A particle in a floor plan of seven rectangles

· A · ·
B C D E
F G · ·

The columns are 2, 1, 2 and 4 wide, and the rows, from the top, 4, 3 and 1 high. Bound the lowest eigenvalue λ of the continuum −∇² in the lettered region, with ψ = 0 on its walls. Is the five-point finite-difference eigenvalue a bound here?

Bounds are rounded outwards (lower ones down, upper ones up). Gaps and percentages come from the printed bounds.

Enlarging the region lowers λ, so the enclosing 9×8 box gives λ ≥ π²(1/81 + 1/64) ≥ 0.2760. Rounding it into a disc of the same area 34 also lowers it (Faber–Krahn), so λ ≥ 2.4048²π/34 ≥ 0.5343. Along a wall-to-wall chord of length ℓ, the kinetic energy is at least π²/ℓ² per unit probability. Summed over the axis-parallel chords through a point, 1/ℓ² is 1/81 + 1/64 = 145/5184 in C; 1/81 + 1/16 = 97/1296 in B; 1/81 + 1/9 = 10/81 in D and E; 1/64 + 1/9 = 73/576 in G; 1/16 + 1/9 = 25/144 in F; 1/64 + 1 = 65/64 in A. So λ ≥ 145π²/5184 ≥ 0.2760.

The inscribed 9×3 rectangle BCDE gives λ ≤ 10π²/81 ≤ 1.219. A better trial state mixes the normalized ground states of two rectangles, each extended by zero: u₁ on BCDE (9×3, level 1.219) and u₂ on BCFG (3×4, level 1.714). Where they overlap, (∫uᵢuⱼ, ∫∇uᵢ·∇uⱼ) is (0.319, 0.236) for u₁u₂. These are rounded to the safe side, and ψ = 10u₁ + 3u₂ has ∫ψ² ≥ 128.14 and ∫|∇ψ|² ≤ 151.486, so λ ≤ 1.183.

Hersch's method gives each shared edge its own number p, and adds p∫ψ² over that edge to the energy on one side and −p∫ψ² on the other, which changes nothing in total. Each rectangle then separates into intervals with these Robin coefficients at their ends (∞ at walls), and λ is at least the lowest rectangle's level. The table gives each interval's two coefficients and its ground state, with rounded constants and coordinates measured within the rectangle, and adds up the exact levels, each rounded down.

rectangle | x ends: ground state | y ends: ground state | level ≥
A | (∞, ∞): sin(πx) | (−2.97, ∞): sinh(2.97(4−y)) | 9.869 − 8.821 = 1.048
B | (∞, −0.19): sin(0.641x) | (0.86, ∞): sin(0.798(3−y)) | 0.411 + 0.636 = 1.047
C | (0.19, 0.25): cos(0.651x − 0.28) | (1.41, 2.97): sin(0.790(3−y) + 0.26) | 0.423 + 0.624 = 1.047
D | (−0.25, 0.31): sinh(0.214(2−x) + 0.85) | (∞, ∞): sin(πy/3) | −0.046 + 1.096 = 1.050
E | (−0.31, ∞): sinh(0.217(4−x)) | (∞, ∞): sin(πy/3) | −0.048 + 1.096 = 1.048
F | (∞, 0.04): sin(0.810x) | (∞, −0.86): sin(0.639y) | 0.656 + 0.408 = 1.064
G | (−0.04, ∞): sin(1.54(1−x)) | (∞, −1.41): sinh(1.16y) | 2.386 − 1.336 = 1.050

Hence λ ≥ 1.047, set by B and C. Subdividing tightens this. Each row below uses the optimal p on its grid for the lower bound, and Rayleigh–Ritz with piecewise biquadratic functions for the upper one. Graded parts grow as 1:3:5:… from both ends.

parts per side | numbers p | functions | lower | upper | gap/upper | time
1 | 7 | 15 | 1.049 | 1.121 | 6.4% | 9 ms
2 equal | 42 | 85 | 1.061 | 1.108 | 4.2% | 20 ms
4 equal | 196 | 393 | 1.076 | 1.099 | 2.1% | 40 ms
8 equal | 840 | 1681 | 1.085 | 1.097 | 1.1% | 0.1 s
8 graded | 840 | 1681 | 1.0905 | 1.0951 | 0.42% | 0.2 s
16 graded | 3472 | 6945 | 1.0934 | 1.0948 | 0.13% | 0.5 s

The certificate's 1.047 closes 91% of the gap between Faber–Krahn's 0.5343 and the upper bound 1.0948.

On a box, the five-point Laplacian always underestimates λ. On this region it gives, in floating point:

spacing | inner points | eigenvalue | verdict
1/2 | 103 | 1.1025 | too high
1/3 | 256 | 1.1030 | too high
1/4 | 477 | 1.1016 | too high
1/6 | 1123 | 1.0995 | too high
1/8 | 2041 | 1.0983 | too high
1/12 | 4693 | 1.0970 | too high
1/16 | 8433 | 1.0963 | too high

So it is not a lower bound here.